Ten spin-polarized electrons on Haldane's sphere at 2l = 21 with Coulomb repulsion

N = 10 spin-polarized electrons share the 22 orbitals of one Landau level on a sphere, a finite shell with l = 21/2. That is the value 2l = 2 N + 1 of the anti-Pfaffian ν = 1/2 state. With n_m the number of pairs of angular momentum 2l − m (m odd), and Haldane's pseudopotentials V_m as coefficients,
H = 0.4681 n₁ + 0.2998 n₃ + 0.2422 n₅ + 0.2117 n₇ + 0.1929 n₉ + 0.1802 n₁₁ + 0.1715 n₁₃ + 0.1654 n₁₅ + 0.1613 n₁₇ + 0.1589 n₁₉ + 0.1579 n₂₁.
These are the rounded values for 1/r (in units of e²/εℓ) in the n = 0 Landau level, with r the chord in magnetic lengths ℓ and radius √(21/2). There is no neutralizing background. Bound the ground-state energy E.

Bounds are rounded outwards (lower ones down, upper ones up), and the certificate's constant down. Gaps come from the printed numbers.

The 11 numbers n_m ≥ 0 sum to 45. Spread evenly over the pair states they give 11.784, the mean energy of all 646,646 states. The occupations 1000001111110000001110 of the L_z orbitals give E ≤ 11.095. An unrestricted determinant (0.2 s) gives E ≤ 10.992. The best vector in 16,660 occupation states (0.8 s) gives E ≤ 10.737. Gaps to the best upper bound are given as shares of the 1.047 gained below that mean.

Minimizing ⟨H⟩ over mean n_m, under conditions that every state obeys, bounds E from below. The rank-k density multipole has the square G_k = 10 + 2 Σ R_k(m) n_m ≥ 0, where the 6j symbol in R_k(m) = 22(−1)^m{21/2 21/2 21−m; 21/2 21/2 k} makes it a polynomial in x = (21 − m)(22 − m)/241.5 − 1: R₁ = x, R₂ = (483 x² + 2 x − 161)/320.
With G₁ alone, the minimum 9.629 has n₅ = 105/31 and n₇ ≈ 41.61, where R₁ ≈ 0.126, −0.130 and G₁ = 0. Dually, with rounded multipliers, every V_m ≥ 0.2271 + 0.1188 R₁, and Σ R_k n_m ≥ −5, so E ≥ 45·0.2271 − 5·0.1188 ≥ 9.625.
With G₁ and G₂ alone, the minimum 10.244 has n₃ = 230/57, n₅ ≈ 30.44 and n₂₁ ≈ 10.52, where R₂ ≈ −0.239, −0.478, 1.000 and G₁ = G₂ = 0. Dually, again with rounded multipliers, every V_m ≥ 0.2508 + 0.1509 R₁ + 0.0580 R₂, so E ≥ 45·0.2508 − 5·0.2089 ≥ 10.241.
With G₁, …, G₃ alone, the minimum 10.490 has n₃ ≈ 15.65, n₅ ≈ 10.55, n₁₁ ≈ 2.19 and n₁₃ ≈ 16.61, where R₃ ≈ −0.454, −0.198, 0.420, 0.197 and G₁ = G₂ = G₃ = 0.
With G₁, …, G₄ alone, the minimum 10.504 has n₃ ≈ 16.77, n₅ ≈ 7.82, n₁₁ ≈ 12.91, n₁₃ ≈ 5.21 and n₂₁ ≈ 2.29, where R₄ ≈ −0.180, 0.310, −0.349, −0.421, 1.000 and G₁ = G₂ = G₃ = G₄ = 0.
Each row gives the bound, and the multipole that its minimum violates most, both from unrounded n_m.
conditions | E ≥ | gap | worst multipole | time
G_k, k ≤ 1 | 9.629 | 106% | G₂ = −33 | <1 ms
G_k, k ≤ 2 | 10.244 | 47% | G₁₃ = −30 | <1 ms
G_k, k ≤ 3 | 10.490 | 24% | G₁₂ = −8.9 | 1 ms
G_k, k ≤ 4 | 10.504 | 22% | G₁₁ = −4.1 | 1 ms
G_k, k ≤ 5 | 10.504 | 22% | G₁₁ = −4.1 | 2 ms
G_k, k ≤ 6 | 10.504 | 22% | G₁₁ = −4.1 | 2 ms
G_k, k ≤ 8 | 10.504 | 22% | G₁₁ = −3.0 | 3 ms
G_k, k ≤ 10 | 10.504 | 22% | G₁₁ = −5.7 | 3 ms
G_k, k ≤ 12 | 10.504 | 22% | G₁₉ = −1.2 | 4 ms
G_k, k ≤ 16 | 10.504 | 22% | G₁₉ = −1.2 | 5 ms
G_k, k ≤ 20 | 10.505 | 22% | all ≥ 0 | 7 ms
Onsager's choice, subtracting the potential's own multipole expansion, gives 8.977 (gap 168%).

A rounded certificate for the full linear program subtracts
0.0844 G₁ + 0.043 G₂ + 0.0161 G₃ + 0.0033 G₄ + 0.0003 G₁₀ + 0.0001 G₁₁ + 0.0002 G₁₉
from H, leaving the constant −1.47400 and pair energies ≥ 0.26618. So E ≥ 45·0.26618 − 1.47400 ≥ 10.504. The best trial state's excess of 0.233 over that sits, by unrounded values, in n₁ (54%), G₃ (19%), G₂ (16%) and G₄ (8%), with the other 3% in smaller terms. The unrounded certificate, which isn't printed, proves the stronger 10.505.

For cubic O, O†O + OO† has no three-body part, so it constrains the n_m too. Its positivity for O = a†a†a† (T1: 27 blocks up to 4×4, 60 ms) gives 10.606 (gap 13%). Adding O = a†a†a (T2: 31 blocks up to 11×11, 0.2 s) gives 10.696 (gap 3.9%). In all, 10.696 ≤ E ≤ 10.737, with the lower bound from the run with T2, whose own certificate isn't printed.

The mean n_m for m ≤ 19 at each optimum, and the structure factor from all the unrounded n_m (uncertified):
m | x | spread evenly | linear program | + T1, T2 | best trial
1 | 0.74 | 7.99 | 0 | 1.97 | 2.32
3 | 0.42 | 7.21 | 16.91 | 12.88 | 12.51
5 | 0.13 | 6.43 | 7.33 | 7.10 | 6.39
7 | −0.13 | 5.65 | 0 | 3.71 | 4.12
9 | −0.35 | 4.87 | 2.36 | 4.26 | 5.12
11 | −0.54 | 4.09 | 9.46 | 5.06 | 5.25
13 | −0.70 | 3.31 | 6.00 | 4.56 | 3.93
15 | −0.83 | 2.53 | 0.85 | 3.12 | 2.53
17 | −0.92 | 1.75 | 0 | 1.62 | 1.62
19 | −0.98 | 0.97 | 1.48 | 0.62 | 0.99
G_k/10 for k = 1, …, 12, linear program: 0, 0, 0, 0, 2.11, 2.72, 0.31, 1.01, 0.38, 0, 0, 0.20.
+ T1, T2: 0.00, 0.07, 0.21, 0.45, 1.73, 1.48, 0.99, 0.67, 0.45, 0.31, 0.26, 0.31.
Best trial: 0.00, 0.09, 0.28, 0.55, 1.41, 1.60, 0.97, 0.65, 0.43, 0.31, 0.28, 0.36.

Adding ⟨H⟩ ≤ 10.737 and extremizing each quantity proves that every ground state has 1.94 ≤ ⟨n₁⟩ ≤ 2.63, 11.05 ≤ ⟨n₃⟩ ≤ 13.89, 8.76 ≤ ⟨G₆⟩ ≤ 22.46 and G₁ ≤ 0.410. As L(L + 1) = 120.75 G₁, its angular momentum is L ≤ 6, out of a possible 60.